Bounds on BeLiHe⁷⁺ (line with spacings R and 3R/2, R = 0.8 bohr) carried over from other molecules

Two electrons move in the continuum around fixed nuclei: Li, Be and He lie on a line in that order, with spacings R and 3R/2, where R = 0.8. In atomic units Ĥ = h₁ + h₂ + 1/r₁₂, with h = −∇²/2 − 3/r_Li − 4/r_Be − 2/r_He. Energies omit the nuclear repulsion, 12/0.8 + 8/1.2 + 6/2 ≈ 24.667. The point group is C∞v, of whose rotations about the z axis only multiples of 45° are used to sort the states. How well do certified results for other charges and sizes bound the energy E of its lowest singlet and triplet, with no new integral?

Bounds are rounded outwards (lower ones down, upper ones up), with L/κ and its weighted sum rounded down and the cost of missing charge up. Percentages come from the printed numbers.

Let another molecule have the certified lower bound L, and fit on some of these centres when enlarged κ times. Scaling gives κT − ΣZ/r + 1/r₁₂ ≥ L/κ with its charges Z, where T is the kinetic energy. From a library of solved molecules of comparable charge and size, a linear program picks some, with weights w that use no more repulsion than Ĥ has (Σw ≤ 1), and leave a share t = 1 − Σwκ ≥ 0 of T. If charges totalling z are missing once w is rounded down, they and tT are bounded like a hydrogenic atom, which costs z²/t for singlets and 5z²/(8t) for triplets. Then E is at least Σ wL/κ less that cost. Each row names a molecule, its charges and the centres that it is put on, and κ is the first two centres' distance here over that in the molecule (rounded up if irrational).

singlets of diatomics | L | κ | Z at Li | Z at Be | Z at He | L/κ | w
Li₂⁴⁺ (3, 3) on Li, Be | −13.512 | 0.8/1.25 = 0.64 | 3 | 3 | 0 | −21.113 | 0.602
C₂¹⁰⁺ (6, 6) on Be, He | −50.861 | 1.2/0.8 = 1.5 | 0 | 6 | 6 | −33.908 | 0.006
C₂¹⁰⁺ (6, 6) on Li, He | −44.857 | 2/1.25 = 1.6 | 6 | 0 | 6 | −28.036 | 0.083
N₂¹²⁺ (7, 7) on Li, Be | −79.698 | 0.8/0.5 = 1.6 | 7 | 7 | 0 | −49.812 | 0.098
N₂¹²⁺ (7, 7) on Be, He | −65.942 | 1.2/0.8 = 1.5 | 0 | 7 | 7 | −43.962 | 0.208
weighted sum |  | 0.99588 | 2.99 | 3.984 | 1.99 | −29.2662 | 0.997

With z = 0.01 + 0.016 + 0.01 and t = 0.00412, E ≥ −29.2662 − 0.3146 = −29.5808.

singlets of up to three centres | L | κ | Z at Li | Z at Be | Z at He | L/κ | w
LiHe₂⁵⁺ (2, 3, 2) on Li, Be, He | −14.135 | 0.8/1 = 0.8 | 2 | 3 | 2 | −17.669 | 0.25
Li₂He⁶⁺ (2, 3, 3) on Li, Be, He | −15.638 | 0.8/1 = 0.8 | 2 | 3 | 3 | −19.548 | 0.5
NC¹¹⁺ (7, 6) on Be, Li | −72.125 | 0.8/0.5 = 1.6 | 6 | 7 | 0 | −45.079 | 0.25
weighted sum |  | 1 | 3 | 4 | 2 | −25.4610 | 1

No charge is missing, so E ≥ −25.4610. From above, the library's best singlet trial function for this shape, that of LiHe₂⁵⁺ (2, 3, 2) on Li, Be, He, with κ = 0.8, has T ≤ 7.376, 1/r₁₂ ≤ 1.530 and Σ1/r ≥ 2.388 at Li, 5.227 at Be and 1.289 at He, so E ≤ 7.376/0.8² + (1.530 − 3·2.388 − 4·5.227 − 2·1.289)/0.8 ≤ −24.875.

triplets of diatomics | L | κ | Z at Li | Z at Be | Z at He | L/κ | w
Li₂⁴⁺ (3, 3) on Li, Be | −12.860 | 0.8/1.25 = 0.64 | 3 | 3 | 0 | −20.094 | 0.513
B₂⁸⁺ (5, 5) on Be, He | −34.001 | 1.2/1 = 1.2 | 0 | 5 | 5 | −28.335 | 0.043
CB⁹⁺ (6, 5) on Be, Li | −46.157 | 0.8/0.6 = 4/3 | 5 | 6 | 0 | −34.618 | 0.174
C₂¹⁰⁺ (6, 6) on Li, He | −43.352 | 2/1.5 = 4/3 | 6 | 0 | 6 | −32.514 | 0.097
N₂¹²⁺ (7, 7) on Be, He | −65.329 | 1.2/0.8 = 1.5 | 0 | 7 | 7 | −43.553 | 0.171
weighted sum |  | 149663/150000 | 2.991 | 3.995 | 1.994 | −28.1516 | 0.998

With z = 0.009 + 0.005 + 0.006 and t = 337/150000, E ≥ −28.1516 − 0.1113 = −28.2629.

triplets of up to three centres | L | κ | Z at Li | Z at Be | Z at He | L/κ | w
LiHe₂⁵⁺ (2, 3, 2) on Li, Be, He | −12.278 | 0.8/1 = 0.8 | 2 | 3 | 2 | −15.348 | 0.125
BeHe₂⁶⁺ (2, 4, 2) on Li, Be, He | −16.701 | 0.8/1 = 0.8 | 2 | 4 | 2 | −20.877 | 0.25
Li₂He⁶⁺ (3, 3, 2) on Li, Be, He | −15.733 | 0.8/1 = 0.8 | 3 | 3 | 2 | −19.667 | 0.25
Li₃⁷⁺ (3, 3, 3) on Li, Be, He | −19.172 | 0.8/0.8 = 1 | 3 | 3 | 3 | −19.172 | 0.25
FC¹³⁺ (9, 6) on Be, Li | −90.331 | 0.8/0.4 = 2 | 6 | 9 | 0 | −45.166 | 0.125
weighted sum |  | 1 | 3 | 4 | 2 | −22.4933 | 1

No charge is missing, so E ≥ −22.4933. From above, the library's best triplet trial function for this shape, that of LiHeH⁴⁺ (2, 3, 1) on Li, Be, He, with κ = 0.64, has T ≤ 7.394, 1/r₁₂ ≤ 0.761 and Σ1/r ≥ 2.960 at Li, 3.884 at Be and 0.875 at He, so E ≤ 7.394/0.64² + (0.761 − 3·2.960 − 4·3.884 − 2·0.875)/0.64 ≤ −21.643.

Solving this system directly shows the losses. In brackets is each bound's distance from the direct upper bound, relative to the ionization energy (the ion's ground energy, from a separate trial function, less this level's upper bound: −13.625 + 25.044 = 11.419 for ¹Σ⁺, −13.625 + 21.894 = 8.269 for ³Σ⁺):

spin | direct enclosure | direct, without electron repulsion | carried lower bounds | carried upper bound
singlet | [−25.0444631, −25.0444085] | −27.254 (19%) | −29.5808 (40%), −25.4610 (3.6%) | −24.875 (1.5%)
triplet | [−21.895195, −21.894972] | −23.063 (14%) | −28.2629 (77%), −22.4933 (7.2%) | −21.643 (3.0%)

The carried bounds alone put the triplet at least 2.3817 above the singlet.